A Delsarte–Yudin test of the axes through an eigenspace embedding of the block graph of a Steiner system S(2, 4, 49) as a ground state of 1/(r² + 1) on ℝP⁴⁷

N = 196 undirected axes in ℝ⁴⁸ act as classical particles. Two at an angle θ have the distance r = sin θ. The energy E sums 1/(r² + 1) over all 19110 pairs, and E₀ is its minimum. The candidate is the axes through the vertices of the block graph of a Steiner system S(2, 4, 49), which is distance-regular with intersection array {60, 36; 1, 16}, projected on the eigenspace 11 of its adjacency matrix and normalized.

Bounds are rounded outwards (lower ones down, upper ones up). Unlike other decimals, differences from a bound (also as percentages) use its printed value.

A vertex has 60, 135 others at graph distances 1, 2. The eigenvalue equation for the inner products t_i at distance i reads 60t₁ = 11, 1 + 23t₁ + 36t₂ = 11t₁, so they are 11/60, −4/45. Their squares sum to 49/12 over all vertices, which confirms the dimension 196/(49/12) = 48. For axes these inner products are squared.

With t = cos²θ, a pair has f(t) = 1/(2 − t). The zonal polynomials of ℝP⁴⁷ are P₁ = (48t − 1)/47, P₂ = (2600t² − 300t + 3)/2303, P₃ = (52416t³ − 14040t² + 780t − 5)/39151, … Decimals are calculated from unrounded values, and then rounded.
t | partners n | f | P₁ | P₂ | P₃
16/2025 | 135 | 2025/4034 | −419/31725 | 2651/7709175 | 7.9770×10⁻⁶
121/3600 | 60 | 3600/7079 | 46/3525 | −5483/3045600 | 0.00018763
So E/N = ½ Σ n f = 49.140254. The candidate's structure factors S_k = 1 + Σ n P_k are S₁ = 0, S₂ = 428701/456840, S₃ = 1.0123, so it's a 1-design. Any configuration's S_k are sums of squares, and for h = Σ c_k P_k,
2E/N = 196c₀ − h(1) + Σ n (f − h) + Σ_(k≥1) c_k S_k.
A bound needs h ≤ f and c₁, c₂, … ≥ 0.

Interpolating f at its own 16/2025, 16/2025, 121/3600, 121/3600 gives Newton coefficients 2025/4034, 0.25198708, 0.12814712, 0.065168758, and h = 0.50537234 + 0.25992932 P₁ + 0.12611832 P₂ + 0.048676397 P₃. It proves E₀/N ≥ 49.05644, and misses the candidate by (c₂S₂ + c₃S₃)/2 ≈ 0.0838.

With S₁ = 0 the 195 partners have the mean t = 37/2340, so Jensen's inequality suggests a tangent nearby. At t = 1/63, f = 63/125 and f′ = 3969/15625, so the tangent is h = 25263/50000 + (62181/250000) P₁. The slack f − h = (3969/15625)(t − 1/63)²/(2 − t) is nonnegative on [0, 1). Hence E₀/N ≥ (196c₀ − h(1))/2 = (196 × 25263/50000 − 11781/15625)/2, and
49.13848 ≤ E₀/N ≤ 49.14026.

These bounds differ by 0.00178, which is 1.3% of the 0.134 saved over random positions. Of the slack, 31.0% comes from t = 16/2025 and 69.0% from t = 121/3600.